Gap of a valence-bond solid of spins 3/2, 1 and 2

An infinite chain repeats the sites A, B, C, D, E, F, of spins 3/2, 1, 3/2, 3/2, 3/2, 2. H = Σhᵢ has P(5/2) on AB, P(5/2) on BC, P(2) + 2P(3) on CD, P(3) on DE, P(5/2) + 2P(7/2) on EF and P(5/2) + 2P(7/2) on FA, where P(J) projects two neighbours on total spin J. Bound the bulk gap Δ.

All bounds are rounded outwards (lower ones down, upper ones up). The percentage width comes from the printed bounds, as does the percentage after “at least”, which is rounded down.

The ground state Ω has n = 1, 1, 2, 1, 2, 2 spin-½ singlets on AB, BC, CD, DE, EF, FA, which caps J at 3/2, 3/2, 1, 2, 3/2, 3/2, and is unique by the AKLT argument. With x = Sᵢ·Sᵢ₊₁:
AB, BC: J = 1/2, 3/2, 5/2 has x = −5/2, −1, 3/2, so h = (2x + 5)(x + 1)/20
CD: J = 0, 1, 2, 3 has x = −15/4, −11/4, −3/4, 9/4, so h = −(4x + 15)(4x + 11)(4x − 17)/1920
DE: J = 0, 1, 2, 3 has x = −15/4, −11/4, −3/4, 9/4, so h = (4x + 15)(4x + 11)(4x + 3)/5760
EF, FA: J = 1/2, 3/2, 5/2, 7/2 has x = −9/2, −3, −1/2, 3, so h = −(2x + 9)(x + 3)(5x − 29)/630

Upper bounds. The single mode ΣuᵢSᵢᶻΩ is orthogonal to Ω. Sᵢᶻ raises a bond's total spin J by at most 1, so the bond costs K|uᵢ − uᵢ₊₁|², with K the product of the top J's probability, the mean squared matrix element and the first penalty. Correlations are ⟨SᵢᶻSⱼᶻ⟩ = (Sᵢ+1)(Sⱼ+1)/3 times −n/(n+2) for each bond between.
bond | J: probability | squared element | K | −n/(n+2)
AB | 1/2: 4/9, 3/2: 5/9 | 3/2 → 5/2: 3/10 | 1/6 | −1/3
BC | 1/2: 4/9, 3/2: 5/9 | 3/2 → 5/2: 3/10 | 1/6 | −1/3
CD | 0: 3/8, 1: 5/8 | 1 → 2: 2/3 | 5/12 | −1/2
DE | 0: 1/6, 1: 5/12, 2: 5/12 | 2 → 3: 7/20 | 7/48 | −1/3
EF | 1/2: 1/2, 3/2: 1/2 | 3/2 → 5/2: 7/10 | 7/20 | −1/2
FA | 1/2: 1/2, 3/2: 1/2 | 3/2 → 5/2: 7/10 | 7/20 | −1/2
For uᵢ = (−1)ⁱ a cell has energy 383/60 and squared norm 3295/129, so Δ ≤ 0.250. Multiplying uᵢ by 3, 3, 1, 3, 4, 2 on A, B, C, D, E, F changes these to 10519/240 and 463207/2580, so Δ ≤ 0.245. Optimizing a plane wave that alters Ω's matrix-product tensors on 1, 2, 3 sites (22, 81, 296 parameters, 0.4 s) gives Δ ≤ 0.243, 0.2144, 0.2130 at a phase per cell of 0. On 2 sites, waves with Sᶻ = 0, 1, 2 give 0.2144, 0.2144, 0.582.

On three sites the penalized spins of the two bonds overlap by 6j symbols. The lowest sectors of h₁ + h₂ with several states in which both bonds can be penalized:
sites | total spin | bond spins | overlaps | least nonzero level
ABC | 1 | 5/2 × 5/2 | [[1/10]] | 9/10
ABC | 2 | 5/2 × 5/2 | [[3/10]] | 7/10
ABC | 3 | 5/2 × 5/2 | [[3/5]] | 2/5
BCD | 1 | 5/2 × 2 | [[√5/10]] | 20E² − 40E + 19 = 0, E = (10 − √5)/10
BCD | 2 | 5/2 × 2,3 | [[√35/10,√2/10]] | 100E³ − 400E² + 461E − 126 = 0, E = 0.3958
BCD | 3 | 5/2 × 2,3 | [[2√5/5,√5/5]] | 5E² − 20E + 19 = 0, E = (10 − √5)/5
CDE | 3/2 | 2,3 × 3 | [[√35/20], [1/20]] | 400E³ − 1600E² + 1963E − 728 = 0, E = 0.7023
CDE | 5/2 | 2,3 × 3 | [[√10/5], [1/5]] | 25E³ − 100E² + 113E − 28 = 0, E = 0.3429
CDE | 7/2 | 2,3 × 3 | [[√3/2], [1/2]] | 3/2
DEF | 1 | 3 × 5/2 | [[√2/10]] | 50E² − 100E + 49 = 0, E = (10 − √2)/10
DEF | 2 | 3 × 5/2,7/2 | [[3√21/35,√7/35]] | 175E³ − 700E² + 846E − 294 = 0, E = 0.6031
DEF | 3 | 3 × 5/2,7/2 | [[9√7/35,√70/35]] | 175E³ − 700E² + 774E − 168 = 0, E = 0.2855
EFA | 1 | 5/2 × 5/2 | [[3/10]] | 7/10
EFA | 2 | 5/2,7/2 × 5/2,7/2 | [[47/70,4√3/35], [4√3/35,1/35]] | (350E² − 795E + 196)(350E² − 1305E + 1176) = 0, E = 0.2814
EFA | 3 | 5/2,7/2 × 5/2,7/2 | [[23/35,6√10/35], [6√10/35,1/7]] | 8/7
FAB | 3/2 | 5/2 × 5/2 | [[3/10]] | 7/10
FAB | 5/2 | 5/2,7/2 × 5/2 | [[6√14/35], [1/√35]] | 175E³ − 700E² + 793E − 196 = 0, E = 0.3411
FAB | 7/2 | 5/2,7/2 × 5/2 | [[3√105/35], [2√70/35]] | 35E² − 140E + 132 = 0, E = (70 − 2√70)/35
Over all sectors, listed or not, the nonzero levels are at least 2/5 on ABC; 0.3957 on BCD; 0.3429 on CDE; 0.2855 on DEF; 0.2814 on EFA; 0.3411 on FAB. As H² ≥ Σ(hᵢ + hᵢ₊₁)² − Σhᵢ², and h² is at most its largest weight times h, H² ≥ γH holds with γ, set by EF, equal to 0.2855 + 0.2814 − 2, which is not positive.

Lower bounds. Let εₘ be the least nonzero level of m consecutive terms with open ends. Terms more than 1 apart commute, so their products are ≥ 0, and ‖h‖ ≤ 2. Squaring the block and adding its translates, as Knabe did, then gives Δ ≥ (mεₘ − 2)/(m − 1), which no length below makes positive. Gosset and Mozgunov's weights j(m + 1 − j) on the terms give (28/27)(ε₆ − 3/14) at m = 6. More flexibly, a semidefinite program makes Σᵢⱼhᵢhⱼ/(m − |i − j|) − γΣhᵢ/m + Y⊗1 − 1⊗Y ≥ 0 on the block, where Y acts on the excited states of m − 1 terms, within each total spin. Over all translates Y cancels and only distant products are missing, so H² ≥ γH and Δ ≥ γ.
m | largest matrix | εₘ ≥ | its total spin and sites | Gosset–Mozgunov | unknowns in Y | γ | seconds
2 | 4 | 0.2814 | 2, EFA | none | 9 | fails (≈ −0.35) | 0.06
3 | 12 | 0.2564 | 3/2, DEFA | none | 96 | 0.135 | 0.3
4 | 40 | 0.2297 | 5/2, DEFAB | none | 1030 | 0.2079 | 1
5 | 110 | 0.2325 | 1, DEFABC | none | – | not run | 0.3
6 | 451 | 0.2276 | 2, BCDEFAB | 0.0138 | – | not run | 2

What mattered at m = 4. Each version of that inequality is limited by a worst block state (uncertified), whose products at distance 0, 1, … add up to about the best γ, in units of its energy. With Y = 0 it has 17, 39, 32, 12% of its energy on successive terms, whereas Y forces equal shares, on average over where the block starts.
version | % of its energy in the leading parts of h | products by distance | γ
Y = 0 | EF(5/2): 38, FA(5/2): 31, DE(3): 17, AB(5/2): 12, the rest: 2 | 1.0135, −1.1203, 0.1292, 0.0013 | 0.0236
no products beyond distance 1 | EF(5/2): 26, FA(5/2): 23, DE(3): 19, AB(5/2): 12, the rest: 20 | 1.020, −1.042 | none
full | EF(5/2): 26, FA(5/2): 24, DE(3): 18, AB(5/2): 12, the rest: 20 | 1.010, −0.908, 0.104, 0.002 | 0.2079

So 0.2079 ≤ Δ ≤ 0.2130, a width of 2.4% of the upper bound. The bound from the best explicit u above is too high by at least 15%.